The first gap of a non-separable two-dimensional optical lattice, without searching the zone

An atom in the infinite continuum has H = −(∂x² + 0.75∂y²) + V, of period 2π in each coordinate, with

V = −0.4 C₁ − 0.6 C₂ − 0.1 C₃ + 0.3 C₄ − 0.2 C₅
C₁ = cos x
C₂ = cos y
C₃ = cos 2x
C₄ = cos x cos y
C₅ = cos 2x cos y

All quantities are dimensionless, and Eₙ(k) is the nth Bloch level. Bound Δ = min E₂(k) − max E₁(k).

Bounds are rounded outwards (lower ones down, upper ones up). Percentages and bounds on Δ come from the printed numbers.

First compare with separable potentials. For factors in [−1, 1], a product falls short of 1 by at most the sum of their shortfalls, and is at most the mean of their squares. Both bounds are exact at the origin:

−1 + cos x + cos y ≤ C₄ ≤ 1/2 + (1/4) cos 2x + (1/4) cos 2y
−1 + cos 2x + cos y ≤ C₅ ≤ 1/2 + (1/4) cos 4x + (1/4) cos 2y
V ≥ V₋ = −0.4 − 0.1 cos x − 0.1 cos 2x − 0.05 cos 4x − 0.3 cos y − 0.05 cos 2y
V ≤ V₊ = 0.35 − 0.4 cos x − 0.225 cos 2x − 0.8 cos y + 0.075 cos 2y

Their bands are sums of one-dimensional bands, whose edges are periodic or antiperiodic levels. Leaving out the constants:

axis | V₋: band 1 starts above | V₋: band 2 starts above | V₊: band 1 ends below
x | −0.007 | 0.299 | 0.004
y | −0.060 | 0.325 | −0.279

So E₁ ≤ 0.35 + 0.004 − 0.279 = 0.075 and, exciting along x, E₂ ≥ −0.4 + 0.299 − 0.06 = −0.161. These bounds overlap, so they don't decide whether there is a gap.

Next put walls at x, y = ±π. Every Bloch state is allowed by free (Neumann) walls, and every state within hard (Dirichlet) walls obeys any Bloch condition. So at all k, E₂ is at least the second free level N₂, and E₁ at most the first hard level D₁. The box's states separate by parity. Term by term V ≥ −(0.4×1 + 0.6×1 + 0.1×1 + 0.3×1 + 0.2×1) = −1.6, and subdividing the cell proves V ≥ v = −1.01.

The factor cosⁿ(x/2) vanishes on the walls, and has ⟨−∂x²⟩ = n²/(8n − 4) and ⟨cos hx⟩ = n!²/[(n − h)!(n + h)!]. The product with n = 1 and 2 has kinetic energy 1/4 + 1/4, and ⟨C₁⟩ = 1/2, ⟨C₂⟩ = 2/3, ⟨C₃⟩ = 0, ⟨C₄⟩ = 1/3 and ⟨C₅⟩ = 0. So D₁ ≤ 0.000.

N₂ is the least of the second all-even free level and the other parities' lowest ones. To see how one is bounded, take the lowest that is odd only in x.

function | kinetic energy t | mean square
f₁ = sin(x/2) | 0.25 | 1/2
f₂ = sin(x/2) cos y | 1 | 1/4
f₃ = sin(3x/2) | 2.25 | 1/2
f₄ = sin(3x/2) cos y | 3 | 1/4
f₅ = sin(x/2) cos 2y | 3.25 | 1/4
f₆ = sin(3x/2) cos 2y | 5.25 | 1/4
f₇ = sin(5x/2) | 6.25 | 1/2
f₈ = sin(5x/2) cos y | 7 | 1/4
f₉ = sin(5x/2) cos 2y | 9.25 | 1/4

C₁f₁ = −(1/2) f₁ + (1/2) f₃
C₂f₁ = f₂
C₃f₁ = −(1/2) f₃ + (1/2) f₇
C₄f₁ = −(1/2) f₂ + (1/2) f₄
C₅f₁ = −(1/2) f₄ + (1/2) f₈
Vf₁ = 0.2 f₁ − 0.75 f₂ − 0.15 f₃ + 0.25 f₄ − 0.05 f₇ − 0.1 f₈
C₁f₂ = −(1/2) f₂ + (1/2) f₄
C₂f₂ = (1/2) f₁ + (1/2) f₅
C₃f₂ = −(1/2) f₄ + (1/2) f₈
C₄f₂ = −(1/4) f₁ + (1/4) f₃ − (1/4) f₅ + (1/4) f₆
C₅f₂ = −(1/4) f₃ − (1/4) f₆ + (1/4) f₇ + (1/4) f₉
Vf₂ = −0.375 f₁ + 0.2 f₂ + 0.125 f₃ − 0.15 f₄ − 0.375 f₅ + 0.125 f₆ − 0.05 f₇ − 0.05 f₈ − 0.05 f₉

Orthogonal to f₁ and f₂, H ≥ t + v ≥ 2.25 − 1.01 = 1.24. So E = 0.15 is a lower bound if the Schur complement of H − E on f₁ and f₂ is nonnegative. Each other function lowers that by at most the product of its couplings over t + v − E, which leaves 1/2 × [[a, b], [b, c]], with
a = 0.3 − 0.0225/1.09 − 0.03125/1.84 − 0.0025/5.09 − 0.005/5.84 ≥ 0.261
c = 0.525 − 0.015625/1.09 − 0.01125/1.84 − 0.0703125/2.09 − 0.0078125/4.09 − 0.0025/5.09 − 0.00125/5.84 − 0.00125/8.09 ≥ 0.468
|b| = |−0.375 + 0.01875/1.09 + 0.01875/1.84 − 0.0025/5.09 − 0.0025/5.84| ≤ 0.349
As a > 0 and ac ≥ b², this level is at least 0.15. That is above the −0.161 from V₋.

In large bases of sines and cosines, Ritz's method and a Schur complement, with V ≥ −1.01 on the omitted functions, give:

walls | first function | its energy | lowest level | second level
free | 1 | 0 | [−0.239, −0.238] | [0.663, 0.664]
free | sin(y/2) | 0.4875 | [0.302, 0.303] | –
free | sin(x/2) | 0.45 | [0.15940, 0.15941] | –
free | sin(x/2) sin(y/2) | 1.0125 | [0.866, 0.867] | –
hard | cos(x/2) cos(y/2) | 0.0125 | [−0.04176, −0.04175] | –

So N₂ ≥ 0.15940, from the sin(x/2) level, D₁ ≤ −0.04175, and Δ ≥ 0.20115. Conversely, E₂ ≤ 0.15941 at k = (1/2, 0) and E₁ ≥ −0.04176 at (1/2, 1/2), so Δ ≤ 0.20117. Reflected in the walls, a box's states are Bloch states, and here the walls lose nothing within the precision. Smaller bases, with at least one function for each level, fall short of that upper bound on Δ as follows.

kinetic energy up to | free functions | N₂ ≥ | D₁ ≤ | Δ ≥ | relative shortfall | time
1 | 7 | −0.13 | 0.02 | −0.15 | 175% | 28 ms
2.5 | 13 | 0.1529 | −0.0386 | 0.1915 | 4.8% | 49 ms
5 | 24 | 0.1590 | −0.0391 | 0.1981 | 1.5% | 23 ms
10 | 44 | 0.15940 | −0.04173 | 0.20113 | 0.020% | 30 ms
20 | 82 | 0.15940 | −0.04175 | 0.20115 | 0.0099% | 37 ms

Moving one pair of walls to 0 and 2π gives N₂ ≥ −0.096 and D₁ ≤ 0.185 for x; N₂ ≥ −0.196 and D₁ ≤ 0.392 for y. Each of these fails to separate the bands.